Magnetization steps of spins 1 on a ring of 6 linked triangles

All 18 sites have spin s = 1. H = Σ J Sᵢ·Sⱼ over 24 bonds:
J = 1 on the path 1–2–…–18, 1–3, 1–18, 4–6, 7–9, 10–12, 13–15, 16–18
Bound the lowest energy E(S) of each total spin. With M the total Sᶻ, which M are provably the ground state's in H − hM?

Bounds on E(S) are rounded outwards (lower ones down, upper ones up). Gaps, steps and percentages come from the printed numbers.

The polarized state has E(18) = 24×1 = 24. A magnon Σ uᵢS⁻ᵢ lowers this by ε if εuᵢ = Σⱼ J sⱼ(uᵢ − uⱼ). Here Σⱼ J sⱼ is 3 on {1,3,4,6,7,9,10,12,13,15,16,18} and 2 on {2,5,8,11,14,17}, which leads to ε(ε − 1)(ε − 3)⁶(ε − 4)(ε − 5)(ε² − 5ε + 1)²(ε² − 5ε + 3)² = 0. The largest ε is 5. With each spin split into 2s spins 1/2, magnons are bosons whose hard cores and SᶻSᶻ repulsion (J > 0) only raise the energy, so E(18 − k) ≥ 24 − 5k, and ε is the saturation field. A mode with this ε has u = 1 on {1,4,7,10,13,16} and −1 on {3,6,9,12,15,18}, and 0 elsewhere.

For S = 6, split H − M into solvable pieces, whose minima add up to a lower bound. S(A) sums the spins on the sites A, and a ⊗ b → c gives the sizes of two spins and of their sum. M′ is a piece's own M:
  S₁·S₁₈ is least at 1 ⊗ 1 → 0: −2; likewise S₃·S₄, S₆·S₇, S₉·S₁₀, S₁₂·S₁₃ and S₁₅·S₁₆
  0.5 S(1,2,3)² − M′ is least at spin 0: 0.5×0 − 1×0 = 0; likewise S(4,5,6)², S(7,8,9)², S(10,11,12)², S(13,14,15)² and S(16,17,18)²
The pieces' fields total 1 on every site. Subtract the squares' s(s+1) terms, 18. The sum is −6×2 − 18 = −30, so at M = S, E(S) ≥ −30 + S.

A moment bound minimizes ⟨H⟩ requiring only ⟨O†O⟩ ≥ 0 for spin polynomials O of a given degree (at degree 3, scalars and vectors on connected sites), and that S² acts as S(S+1) in the moments used. From degree 2 it also uses two facts about a sector's lowest state: ⟨[H, Sᵢ·Sⱼ×Sₖ]⟩ = 0, and ⟨[O, [H, O]]⟩ ≥ 0 for O = Σ c Sᵢ·Sⱼ. At S = 6 the sizes are 18 (<0.1 s), 1068 (6 s) and 1917 (11 s) moments. Certified bounds on E(S), with the pieces retuned for each S:
S | multiplets | magnons ≥ | pieces ≥ | degree 1 ≥ | degree 2 ≥ | degree 3 ≥ | trial ≤
17 | 17 | 19.000 | 19.000 | 2.261 | 18.627 | 18.990 | 19.000
16 | 153 | 14.000 | 14.000 | −1.991 | 13.579 | 14.048 | 14.117
15 | 951 | 9.000 | 9.000 | −5.909 | 8.860 | 9.331 | 9.465
14 | 4539 | 4.000 | 4.000 | −9.494 | 4.468 | 4.935 | 5.126
13 | 17,595 | −1.000 | −1.000 | −12.746 | 0.403 | 0.873 | 1.124
12 | 57,324 | −6.000 | −6.000 | −15.664 | −3.333 | −2.857 | −2.568
11 | 160,548 | −11.000 | −9.000 | −18.249 | −6.742 | −6.266 | −5.921
10 | 392,598 | −16.000 | −12.000 | −20.500 | −9.822 | −9.361 | −8.978
9 | 847,382 | −21.000 | −15.000 | −22.417 | −12.573 | −12.140 | −11.724
8 | 1,626,322 | −26.000 | −18.000 | −24.001 | −14.991 | −14.595 | −14.152
7 | 2,787,966 | −31.000 | −21.000 | −25.334 | −17.069 | −16.720 | −16.270
6 | 4,276,350 | −36.000 | −24.000 | −26.501 | −18.774 | −18.457 | −18.137
5 | 5,860,206 | −41.000 | −25.000 | −27.501 | −20.086 | −19.712 | −19.131
4 | 7,131,024 | −46.000 | −26.000 | −28.334 | −21.117 | −20.733 | −20.111
3 | 7,596,144 | −51.000 | −27.000 | −29.001 | −21.915 | −21.546 | −20.916
2 | 6,857,307 | −56.000 | −28.000 | −29.501 | −22.493 | −22.141 | −21.639
1 | 4,805,595 | −61.000 | −29.000 | −29.834 | −22.861 | −22.490 | −22.170
0 | 1,730,787 | −66.000 | −30.000 | −30.001 | −23.027 | −22.605 | −22.434

Relative to the spectrum's width, about 24 + 22.434 = 46.434, the worst gaps to the trial energies are 94% for magnons (at S = 0), 16% for pieces (at S = 0), 36% for degree 1 (at S = 17), 2.2% for degree 2 (at S = 4) and 1.4% for degree 3 (at S = 3).

M = S is lowest wherever its trial energy − hS is below the lower bound − hS′ of every other spin S′. That proves these steps below saturation:
  M = 15 between h = 9.465 − 4.935 = 4.53 and 14.048 − 9.465 = 4.583
  M = 16 between h = 14.117 − 9.331 = 4.786 and 19 − 14.117 = 4.883
  M = 17 between h = 19 − 14.048 = 4.952 and 24 − 19 = 5
The widest of these, at 8/9 of the full M, spans 1.9% of the saturation field. The table leaves M = 0, 1, 2, 3, 4, 5, 6, 7, 8, 9, 10, 11, 12, 13 and 14 undecided.